Inner projections for two electrons on a ring

Two spin-polarized electrons on a ring have H = ½(p₁² + p₂²) + V, with V = 1/r along the chord r, for unit radius. For a radius of 1 bohr the energy is E hartree. E is the second level with total angular momentum 1.

Bounds are rounded outwards (lower ones down, upper ones up). Gaps come from the printed numbers.

Write the state as f(r) times the free state with momenta 0 and 1. On f, H = 1/2 + K + V, and means ⟨…⟩ have the weight r²/(4 − r²)^(1/2) on [0, 2]. Here Krᵏ = ¼k(k + 2) rᵏ − k(k + 1) rᵏ⁻², so Kr = −2/r + (3/4)r and Kr² = −6 + 2r². Its levels are 0, 2, 6, 12, … ⟨Krᵏ⟩ = 0 and ⟨r⟩ = μ = (16/3)/π ≈ 1.697653 give ⟨r⁻¹⟩ = (3/8)μ, ⟨r²⟩ = 3, ⟨r³⟩ = (16/5)μ, ⟨r⁴⟩ = 10 and ⟨r⁵⟩ = (384/35)μ.

Schwarz's inequality gives V ≥ |g⟩⟨g|/⟨g²/V⟩ for any g. Choosing g = (K − ε)f makes this weaker repulsion solvable: it lifts as many of K's levels above ε as the quadratic form G = ⟨fg⟩ + ⟨g²/V⟩ has negative directions. Try f = 1 − (1/3)r², with Kf = 2 − (2/3)r² and 1/V = r:
⟨f²⟩ = ⟨1 − (2/3)r² + (1/9)r⁴⟩ = 1 − 2 + 10/9 = 1/9
⟨rf²⟩ = ⟨r − (2/3)r³ + (1/9)r⁵⟩ = μ − (32/15)μ + (128/105)μ = (3/35)μ.
So G ≈ 0.14551(ε − 2)² − 0.11111(ε − 2), negative from 2.000 to 2.764. Hence E − 1/2 ≥ 2.763.

At ε = 2.927, one of two levels must be lifted:
f = 1 + 0.866r − 0.809r²
g = −1.732/r + 1.927 − 1.885282r + 0.749943r²
⟨fg⟩ ≈ ⟨−1.732/r + 0.427088 + 1.184688r − 2.4416542r² + 2.1746438r³ − 0.60670389r⁴⟩ ≈ −0.242622
⟨g²/V⟩ ≈ ⟨2.999824/r − 6.675128 + 10.243946r − 9.8636794r² + 6.4445685r³ − 2.8277081r⁴ + 0.5624145r⁵⟩ ≈ 0.242559.
G ≈ −0.000063 < 0, so E − 1/2 ≥ 2.927. Bazley's projection on 2, 3, 4, 8 and 16 of K's eigenfunctions gives 2.817, 2.895, 2.917, 2.9351 and 2.9393.

Building f from the first n of 1, r, r², …, with Rayleigh–Ritz in the same, encloses E − 1/2. Gaps are relative to V's shift of this level, about 0.941.
n | lower | upper | gap | time
3 | 2.927 | 2.943 | 1.7% | 20 ms
4 | 2.940628 | 2.940667 | 0.0041% | 10 ms
6 | 2.9406640001 | 2.9406640072 | 7.5×10⁻⁷% | 20 ms
So 3.4406640001 ≤ E ≤ 3.4406640072.